Is there a bond in the 5gδg state of an electron and the charges 0.5 and 0.5?

An electron in ℝ³ has H = −½Δ − 0.5/r_A − 0.5/r_B in atomic units, with A and B fixed R apart. In ξ = (r_A+r_B)/R and η = (r_B−r_A)/R, the level that becomes 5g in the united atom, 5gδg, has axial angular momentum m = 2, no node in ξ and 2 nodes in η. With its energy E(R), does W = E + 0.25/R have a well, or dip under its limit at infinite R?

Bounds are rounded outwards (lower ones down, upper ones up), with the well's depth rounded down and distances after "good to" up. The percentage comes from the printed numbers.

At large R, 5gδg becomes the symmetric pair of n = 4 parabolic states with n₁ = 0, n₂ = 1, at −1/128. There W ≈ −1/128 − 1/(4R) − 6/R² + 144/R³ (uncertified), which attracts at long range through the charges 0.5 and −0.5 of the fragments.

With E = −2p²/R², 2r_Ar_B(H−E) is the sum of X = −∂(ξ²−1)∂ + 4/(ξ²−1) + p²(ξ²−1) − Rξ on ξ > 1 and Y = −∂(1−η²)∂ + 4/(1−η²) + p²(1−η²) on |η| < 1. X's lowest eigenvalue α and Y's third β grow with p and cancel at the level, so 5gδg lies above a trial energy exactly when α + β > 0 there. On Laguerre and Legendre series, X and Y are diagonal plus a sum of squares. Dropping the squares beyond a cut gives exact floors under α and β, and zeroing the coefficients beyond it gives ceilings.
An uncertified scan of the curve suggests three distances, and their energies the trial value W = −0.0138, where p² = 0.125R + 0.0069R²:
R = 40, p² ≈ 16.040: α ≥ −29.56 and β ≥ 29.69, so α + β ≥ 0.13.
R = 50, p² ≈ 23.500: α ≤ −34.8 and β ≤ 34.6, so α + β ≤ −0.2.
R = 60, p² ≈ 32.340: α ≥ −40.2 and β ≥ 40.6, so α + β ≥ 0.4.
So W is under −0.0138 at 50 but above it at 40 and 60, and has a minimum between. Shorter cuts at N Laguerre and L Legendre terms of the right parity show how many that takes:
N | L | W(40) ≥ | W(50) ≤ | W(60) ≥ | well? | time
2 | 3 | −0.01411 | −0.01392 | −0.01470 | undecided | 7 ms
2 | 4 | −0.01395 | −0.01394 | −0.01376 | undecided | 7 ms
3 | 4 | −0.01372 | −0.01397 | −0.01363 | yes | 7 ms

Closer triples narrow it. W(48) is at least 1.5×10⁻⁵ under W(46) and 1.1×10⁻⁵ under W(50). W(48) is at least 2.7×10⁻⁷ under W(47.8) and 5.2×10⁻⁹ under W(48.2). So a minimum lies within 0.2 of 48, where W ≤ −0.01398.

Here are more enclosures along 5gδg. The kinetic energy T, and W's slope, which the virial theorem gives as −(W+T)/R from unrounded values, are uncertified.
R | E | W + 1/128 | T | slope
29 | [−0.02059, −0.02058] | [−0.00416, −0.00414] | 0.0198 | −0.00027
38 | [−0.02012, −0.02011] | [−0.00573, −0.00571] | 0.0173 | −9.9×10⁻⁵
48 | [−0.01920, −0.01919] | [−0.00618, −0.00616] | 0.0140 | −7×10⁻⁷
60 | [−0.01779, −0.01778] | [−0.00582, −0.00580] | 0.0104 | 5.4×10⁻⁵
77 | [−0.01577, −0.01576] | [−0.00472, −0.00470] | 0.00733 | 6.7×10⁻⁵
120 | [−0.01246, −0.01245] | [−0.00257, −0.00255] | 0.00679 | 3.0×10⁻⁵
150 | [−0.01141, −0.01140] | [−0.00194, −0.00192] | 0.00745 | 1.5×10⁻⁵

To cover the gaps between these points, note that the product RE falls as R grows, with slope −T. So a floor under E at R keeps W ≥ −0.02 inwards as far as (RE + 0.25)/(−0.02):
E(150) ≥ −0.0115 gives RW ≥ −1.475, good to 74.
E(74) ≥ −0.0161 gives RW ≥ −0.9414, good to 48.
E(48) ≥ −0.0192 gives RW ≥ −0.6716, good to 34.
E(34) ≥ −0.0204 gives RW ≥ −0.4436, good to 23.
E(23) ≥ −0.0207 gives RW ≥ −0.2261, good to 12.
E(12) ≥ −0.0203 gives RW ≥ 0.0064, good to 0.
That is 6 steps. W ≥ −0.015 takes 16 steps (0.1 s). W ≥ −0.01415 takes 39 steps (0.2 s).

So the least W for R ≤ 150 is in [−0.01415, −0.01398], a gap of 2.8% of the depth 0.00616 that comes next. 5gδg is bound by at least 0.00616 hartree (0.16 eV) against −1/128. Multiplying both charges by t, at R/t, multiplies E by t² and the repulsion by t³, so it stays bound for t < 1 + 0.00616×48/0.25, which is at least 2.1.